Relaxation rate of a birth–death process with division

A count n = 0, 1, 2, … rises by one at rate b(n) = 8 + 0.25n (inflow + division) and falls by one at rate d(n) = n + 0.1n(n − 1)(n − 2) (decay + three-body loss). Bound the generator's gap Δ, with no cut-off on n.

Bounds are rounded outwards (lower ones down, upper ones up), and the constant B in Hardy's inequality is rounded up. Percentages come from the printed bounds.

For any observable f, the differences f(n+1) − f(n) decay under a tridiagonal matrix whose row n is −d(n), a(n) = b(n) + d(n+1), −b(n+1). Constants drop out, so its lowest level is Δ. A positive trial vector with successive ratios v(n) gives Chen's Barta-type bound Δ ≥ inf κ(n), κ = a(n) − d(n)/v(n−1) − b(n+1)v(n).
With v = 1, κ = 0.3n² − 0.3n + 0.75, and runs 0.75, 0.75, 1.35, 2.55, 4.35, 6.75, …. Its least value is at n = 0, so Δ ≥ 3/4.

From π(n+1)/π(n) = b(n)/d(n+1), the equilibrium π runs 0.0026, 0.021, 0.087, 0.206, 0.282, 0.231, 0.119, 0.040, 0.0094, …, with median 4. Hardy's inequality gives Δ ≥ 1/(4B), where B is the largest product of a tail's probability and the resistance Σ1/(πb) between it and the median. From the unrounded π, the largest on each side are 0.1112 × 1.901 for n ≤ 2 and 0.4007 × 0.3941 for n ≥ 5. So Δ ≥ 1/(4 × 0.212) ≥ 1.17.

To force κ ≥ x, take p(n) = b(n+1)v(n) from the pivots p(n) = a(n) − x − b(n)d(n)/p(n−1):
n | b | d | a | p at x = 3.59, rounded down | at 3.61, up
0 | 8 | 0 | 9 | 5.41 | 5.39
1 | 8.25 | 1 | 10.25 | 5.13 | 5.11
2 | 8.5 | 2 | 12.1 | 5.19 | 5.17
3 | 8.75 | 3.6 | 15.15 | 5.49 | 5.45
4 | 9 | 6.4 | 20 | 5.91 | 5.83
5 | 9.25 | 11 | 27.25 | 6.44 | 6.19
6 | 9.5 | 18 | 37.5 | 7.35 | 6.27
7 | 9.75 | 28 | 51.35 | 10.6 | 4.2
8 | 10 | 41.6 | 69.4 | – | −33.2
As p(7) ≥ b(8), continue with v = 1. Then κ(8 + j) − 3.59 ≥ 0.3j² + 4.5j + 13.96 ≥ 0, so Δ ≥ 3.59. The pivot −33.2 shows that a finite block has a level at or below 3.61, so Δ ≤ 3.61.

The same two tests, with x optimized:
pivots kept | tail v | Δ ≥ | Δ ≤ | width over the best upper bound | seconds
2 | 1 | 0.749 | 6.69 | 165% | 0.03
3 | 1 | 1.21 | 5.42 | 117% | 0.04
5 | 1 | 2.88 | 4.09 | 34% | 0.03
6 | 1 | 3.40 | 3.79 | 11% | 0.04
8 | 1 | 3.5956 | 3.6111 | 0.43% | 0.03
9 | 1 | 3.60052 | 3.6026 | 0.058% | 0.03
11 | 1 | 3.60112 | 3.60114 | <0.001% | 0.03

So 3.60112 ≤ Δ ≤ 3.60114, a width of under 0.001% of the upper bound. Hardy reaches 32% of that bound, and v = 1 reaches 21%. The test function n has ⟨b⟩/Var n ≈ 9.05/2.02, about 1.24 times that bound (uncertified).